Density-matrix bounds for HPNH⁺ as it twists about P–N, (5e, 4o)

The model geometry is planar Cs, with these bond lengths in Å: P–N 1.53; N–H1 1.03; P–H2 1.46. Angles: H1–N–P 152°, H2–P–N 100°. Dihedral: H1–N–P–H2 180°. From there the two halves turn rigidly about P–N, until the dihedral H1–N–P–H2 is θ = 0°, 30°, 60°, 90°, 120°, 150° and 180°. At each point H is the Coulomb Hamiltonian of 5 electrons in the 4 natural orbitals of a doublet CASSCF/cc-pVDZ solution, with 9 inner orbitals kept full. This finite model is defined by its integrals in double precision, and its lower bounds say nothing about the continuum.

Orbitals at 180° (main atomic weights):
1: in-plane π(P–N); P 3p 45%, P 3s 22%, N 2p 22%
2: π(P–N); N 2p 66%, P 3p 33%
3: in-plane π*(P–N); N 2p 69%, P 3p 14%
4: π*(P–N); P 3p 64%, N 2p 34%

E(θ) is H's lowest doublet eigenvalue, in millihartree (mEh) from −395.985 hartree. The correlation energy will mean its depth below Φ, the high-spin determinant of these orbitals with most weight in that state. How do the lower bounds hold up along this path, and what do they prove about its shape?

Energy bounds are rounded outwards (lower ones down, upper ones up). The gaps and percentages that follow come from the printed numbers, and are rounded up where marked ≤.

⟨H⟩ is linear in the one- and two-electron density matrices (the moments), so its minimum under conditions that every state obeys is a lower bound, here certified in interval arithmetic. The minimizing moments are called the optimum. With annihilators a, occupations n = a†a and their total N, ⟨B†B⟩ ≥ 0 for any linear combination B of monomials aa (D), a†a† (Q) or a†a (G). For aaa (T1) or a†aa (T2), the three-electron terms cancel in ⟨B†B + BB†⟩ ≥ 0. With S_z = S = 1/2, the sum rules are ⟨X(N↑ − 3)⟩ = ⟨X(N↓ − 2)⟩ = ⟨XS₊⟩ = 0 for X = 1 or a†a.

Full CI gives the trial state Ψ, which is numerically exact, so the gaps below are the lower bounds' own slack.
θ | natural occupations | weight of Φ | correlation energy | E ≤
0° | 1.98 1.92 1.02 0.08 | 0.95 | 42.4 | −39.105
30° | 1.98 1.92 1.02 0.08 | 0.95 | 42.5 | −38.887
60° | 1.98 1.92 1.02 0.08 | 0.95 | 42.9 | −38.452
90° | 1.98 1.92 1.02 0.09 | 0.95 | 44.1 | −39.143
120° | 1.97 1.92 1.02 0.09 | 0.94 | 46.0 | −42.413
150° | 1.97 1.91 1.03 0.09 | 0.94 | 47.9 | −46.623
180° | 1.97 1.91 1.03 0.09 | 0.94 | 48.6 | −48.494

Lower bounds, with each gap as a share of the correlation energy:
θ | DQ | DQG | DQG+T1 | DQG+T1+T2
0° | −109.2 (165%) | −40.794 (4.0%) | −39.106 (≤ 0.0024%) | −39.106 (≤ 0.0024%)
30° | −109.2 (165%) | −40.608 (4.0%) | −38.888 (≤ 0.0024%) | −38.888 (≤ 0.0024%)
60° | −109.2 (165%) | −40.247 (4.2%) | −38.453 (≤ 0.0024%) | −38.453 (≤ 0.0024%)
90° | −110.9 (163%) | −41.035 (4.3%) | −39.144 (≤ 0.0023%) | −39.144 (≤ 0.0023%)
120° | −116.1 (160%) | −44.45 (4.4%) | −42.414 (≤ 0.0022%) | −42.414 (≤ 0.0022%)
150° | −121.9 (157%) | −48.78 (4.5%) | −46.624 (≤ 0.0021%) | −46.624 (≤ 0.0021%)
180° | −124.3 (156%) | −50.70 (4.5%) | −48.495 (≤ 0.0021%) | −48.495 (≤ 0.0021%)
mean seconds | 0.06 | 0.1 | 0.2 | 0.4

Next is the DQG optimum, uncertified. An eigenvalue is the least value of a condition's mean square over B with coefficients of norm 1 (– if above −10⁻⁵).
θ | DQG gap | largest difference from Ψ's occupations | T1 eigenvalue | T2 eigenvalue | gap closed by T1
0° | 1.689 | 0.0094 | −0.0066 | −0.0070 | 99.9%
30° | 1.721 | 0.0096 | −0.0068 | −0.0072 | 99.9%
60° | 1.795 | 0.010 | −0.0072 | −0.0075 | 99.9%
90° | 1.892 | 0.011 | −0.0074 | −0.0078 | 99.9%
120° | 2.037 | 0.011 | −0.0073 | −0.0079 | 99.95%
150° | 2.157 | 0.012 | −0.0070 | −0.0077 | 99.95%
180° | 2.206 | 0.012 | −0.0069 | −0.0075 | 99.95%

At 60°, Ψ has the leading weights |2210⟩ 0.947, |2012⟩ 0.030, |1121⟩ 0.018 (digits are occupations of that point's natural orbitals, in order). The DQG optimum violates T1, for example on orbitals 2 [π(P–N)], 3 [mixed] and 4 [π*(P–N)]. Take B₁ = a₄↓a₄↑a₃↓, B₂ = a₃↓a₂↓a₂↑ and B₃ = a₄↓a₃↓a₂↑ (braces are anticommutators).
rounded mean of | Ψ | DQG
{B₁†, B₁} = n₃↓n₄↑n₄↓ + (1−n₃↓)(1−n₄↑)(1−n₄↓) = 1 − n₃↓ − n₄↑ − n₄↓ + n₃↓n₄↑ + n₃↓n₄↓ + n₄↑n₄↓ | 0.9473 | 0.9425
{B₂†, B₂} = n₂↑n₂↓n₃↓ + (1−n₂↑)(1−n₂↓)(1−n₃↓) | 0.0299 | 0.0316
{B₃†, B₃} = n₂↑n₃↓n₄↓ + (1−n₂↑)(1−n₃↓)(1−n₄↓) | 0.0068 | 0.0082
{B₁†, B₂} = [n₃↓ + (1−n₃↓)]a†₄↑a†₄↓a₂↓a₂↑ = a†₄↑a†₄↓a₂↓a₂↑ | −0.1678 | −0.1749
{B₁†, B₃} = −[n₃↓n₄↓ − (1−n₃↓)(1−n₄↓)]a†₄↑a₂↑ = (1 − n₃↓ − n₄↓)a†₄↑a₂↑ | −0.0235 | −0.0202
{B₂†, B₃} = −[n₂↑n₃↓ − (1−n₂↑)(1−n₃↓)]a†₂↓a₄↓ = (1 − n₂↑ − n₃↓)a†₂↓a₄↓ | 0.0040 | −0.0013
For B = B₁ + 5B₂ + 2B₃, the last column gives ⟨B†B + BB†⟩ = 0.9425 + 25×0.0316 + 4×0.0082 − 10×0.1749 − 4×0.0202 − 20×0.0013 = −0.0905, against 0.0300 in Ψ. Alone, this 3×3 block gives E ≥ −40.071, closing 9.8% of the gap.

At 180°, where the DQG gap is largest in mEh, Ψ has the leading weights |2210⟩ 0.941, |2012⟩ 0.028, |1121⟩ 0.027. The DQG optimum violates T1, for example on orbitals 1 [in-plane π(P–N)], 2 [π(P–N)], 3 [in-plane π*(P–N)] and 4 [π*(P–N)]. Take B₁ = a₂↓a₂↑a₁↓ and B₂ = a₄↓a₃↓a₂↑.
rounded mean of | Ψ | DQG
{B₁†, B₁} = n₁↓n₂↑n₂↓ + (1−n₁↓)(1−n₂↑)(1−n₂↓) = 1 − n₁↓ − n₂↑ − n₂↓ + n₁↓n₂↑ + n₁↓n₂↓ + n₂↑n₂↓ | 0.9407 | 0.9349
{B₂†, B₂} = n₂↑n₃↓n₄↓ + (1−n₂↑)(1−n₃↓)(1−n₄↓) | 0.0085 | 0.0097
{B₁†, B₂} = −[n₂↑ + (1−n₂↑)]a†₁↓a†₂↓a₄↓a₃↓ = −a†₁↓a†₂↓a₄↓a₃↓ | −0.0880 | −0.1032
In the last column the cross term's size exceeds the Cauchy–Schwarz limit √(0.9349×0.0097) = 0.0952. For B = B₁ + 8B₂, ⟨B†B + BB†⟩ = 0.9349 + 64×0.0097 − 16×0.1032 = −0.0955, against 0.0767 in Ψ. Alone, this 2×2 block gives E ≥ −50.66, closing 1.8% of the gap.

One point's lower bound and another's upper bound enclose E(60°) − E(180°), which the trial energies put at 10.042.
conditions | at least | at most | width over that
DQG | −40.247 − (−48.494) = 8.247 | −38.452 − (−50.70) = 12.248 | 40%
DQG+T1 | −38.453 − (−48.494) = 10.041 | −38.452 − (−48.495) = 10.043 | 0.020%
DQG+T1+T2 | −38.453 − (−48.494) = 10.041 | −38.452 − (−48.495) = 10.043 | 0.020%
DQG+T1 proves that 180° is the lowest of these points in this orbital space, whereas DQG cannot rule out 150°.